Sharing out the kinetic energy in He₂H₃⁶⁺ as a piece of the body-centred cubic lattice

Nuclei 1–5, of charges 2, 1, 2, 1, 1, are fixed at (0,2,0), (1,1,1), (2,0,0), (2,2,0) and (3,3,1), in units of 0.6/√3. An electron in ℝ³, at distances r₁, …, r₅ from them, has H = −½Δ − 2/r₁ − 1/r₂ − 2/r₃ − 1/r₄ − 1/r₅ in atomic units. How well do fragments of fewer than 5 nuclei bound its ground energy E from below?

Bounds are rounded outwards (lower ones down, upper ones up). Gaps, and the percentages of them closed, come from the printed bounds.

The point group Cs makes the sites within {1,3} equivalent. The distances are
site | to 1 | to 2 | to 3 | to 4 | to 5
1 | 0 | 0.6 | 0.980 | 0.693 | 1.15
2 | 0.6 | 0 | 0.6 | 0.6 | 0.980
4 | 0.693 | 0.6 | 0.693 | 0 | 0.6
5 | 1.15 | 0.980 | 1.15 | 0.6 | 0

If H is an average of Hamiltonians with charges on fewer sites, E is at least the average of their ground energies, since H's ground state is a trial state for each of these fragments. If each fragment's weight is shared among its images under Cs, it's enough to match the total charges 4 on {1,3}, 1 on {2}, 1 on {4} and 1 on {5}. Single atoms do best with charge 7 each and the weights 4/7, 1/7, 1/7 and 1/7, which gives E ≥ −24.5. For more sites, a search with linear programs picks weights, and charges in steps of 0.5. Beyond pairs it skips some sets of sites, favouring the most spread out. Pairs are certified in spheroidal coordinates, larger fragments by Birman–Schwinger.

With nearest-neighbour pairs:
−½Δ − 5/r₁ − 1/r₂ (sites 0.6 apart) ≥ −14.18, weight 2/5
−½Δ − 5/r₁ − 1.5/r₂ ≥ −15.05, weight 2/5
−½Δ − 5/r₄ − 5/r₅ (sites 0.6 apart) ≥ −22.78, weight 1/5
The charges add up: (2/5)(5) + (2/5)(5) = 4 on {1,3}; (2/5)(1) + (2/5)(1.5) = 1 on {2}; (1/5)(5) = 1 on {4}; (1/5)(5) = 1 on {5}. So E ≥ −(2/5)(14.18) − (2/5)(15.05) − (1/5)(22.78) ≥ −16.25.

With all pairs:
−½Δ − 3.5/r₁ − 3.5/r₃ (sites 0.980 apart) ≥ −10.48, weight 2/7
−½Δ − 4/r₁ − 4/r₃ ≥ −12.86, weight 1/7
−½Δ − 3/r₁ − 3.5/r₄ (sites 0.693 apart) ≥ −11.13, weight 2/7
−½Δ − 3.5/r₂ − 3.5/r₅ (sites 0.980 apart) ≥ −10.48, weight 2/7
The charges add up: (2/7)(7) + (1/7)(8) + (2/7)(3) = 4 on {1,3}; (2/7)(3.5) = 1 on {2}; (2/7)(3.5) = 1 on {4}; (2/7)(3.5) = 1 on {5}. So E ≥ −(2/7)(10.48) − (1/7)(12.86) − (2/7)(11.13) − (2/7)(10.48) ≥ −11.01.

With triples:
−½Δ − 2/r₁ − 2/r₂ − 2/r₃ (sites 0.6, 0.980, 0.6 apart) ≥ −8.46, weight 4/19
−½Δ − 2.5/r₁ − 2/r₂ − 2.5/r₃ ≥ −10.36, weight 1/38
−½Δ − 2.5/r₁ − 2.5/r₃ − 2/r₄ (sites 0.980, 0.693, 0.693 apart) ≥ −9.84, weight 11/38
−½Δ − 3/r₁ − 3/r₃ − 3/r₅ (sites 0.980, 1.15, 1.15 apart) ≥ −11.32, weight 5/19
−½Δ − 2.5/r₂ − 2/r₄ − 1/r₅ (sites 0.6, 0.980, 0.6 apart) ≥ −7.95, weight 4/19
The charges add up: (4/19)(4) + (1/38)(5) + (11/38)(5) + (5/19)(6) = 4 on {1,3}; (4/19)(2) + (1/38)(2) + (4/19)(2.5) = 1 on {2}; (11/38)(2) + (4/19)(2) = 1 on {4}; (5/19)(3) + (4/19)(1) = 1 on {5}. So E ≥ −(4/19)(8.46) − (1/38)(10.36) − (11/38)(9.84) − (5/19)(11.32) − (4/19)(7.95) ≥ −9.56.

With quadruples:
−½Δ − 1.5/r₁ − 1/r₂ − 1.5/r₃ − 1.5/r₄ (sites 0.6, 0.980, 0.693, 0.6, 0.6, 0.693 apart) ≥ −7.10, weight 1/7
−½Δ − 2/r₁ − 1/r₂ − 2/r₃ − 1.5/r₄ ≥ −8.87, weight 3/7
−½Δ − 2/r₁ − 1.5/r₂ − 2/r₃ − 2.5/r₅ (sites 0.6, 0.980, 1.15, 0.6, 0.980, 1.15 apart) ≥ −9.95, weight 2/7
−½Δ − 2.5/r₁ − 2.5/r₃ − 1/r₄ − 2/r₅ (sites 0.980, 0.693, 1.15, 0.693, 1.15, 0.6 apart) ≥ −10.08, weight 1/7
The charges add up: (1/7)(3) + (3/7)(4) + (2/7)(4) + (1/7)(5) = 4 on {1,3}; (1/7)(1) + (3/7)(1) + (2/7)(1.5) = 1 on {2}; (1/7)(1.5) + (3/7)(1.5) + (1/7)(1) = 1 on {4}; (2/7)(2.5) + (1/7)(2) = 1 on {5}. So E ≥ −(1/7)(7.10) − (3/7)(8.87) − (2/7)(9.95) − (1/7)(10.08) ≥ −9.10.

All 5 nuclei together, with 10 Sturmian shells each, give −8.991 ≤ E ≤ −8.978 in 2.1 s. Gaps are measured from −8.978.
fragments | site sets tried | lower | gap/(−E) | previous gap closed | added time
atoms | 4 | −24.5 | 173% | – | –
nearest-neighbour pairs | 3 | −16.25 | 81% | 53% | 0.6 s
all pairs | 7 | −11.01 | 23% | 72% | 0.4 s
triples | 6 | −9.56 | 6.5% | 71% | 14 s
quadruples | 4 | −9.10 | 1.4% | 79% | 26 s

By weight, the chosen pairs are 0.898 apart, against 0.805 over all 10 pairs. Searching again without one pair and its equivalents takes −11.01 to −12.34 for {1,3}, −11.04 for {2,5} and −11.04 for {1,4}. The pair bound lets each fragment choose its own state, with these uncertified moments:
state | ⟨−½Δ⟩ | ⟨1/r⟩ at 1,3 | ⟨1/r⟩ at 2 | ⟨1/r⟩ at 4 | ⟨1/r⟩ at 5
{1,3}, charges 3.5, 3.5 | 5.54 | 2.29 | – | – | –
{1,3}, charges 4, 4 | 7.03 | 2.49 | – | – | –
{1,4}, charges 3, 3.5 | 6.14 | 2.22 | – | 3.03 | –
{2,5}, charges 3.5, 3.5 | 5.54 | – | 2.29 | – | 2.29
all 5 | 3.3 | 1.80 | 2.04 | 1.92 | 1.12
On average they pay 5.92 of kinetic energy for 16.9 of attraction, where the real state pays 3.3 for 12.3.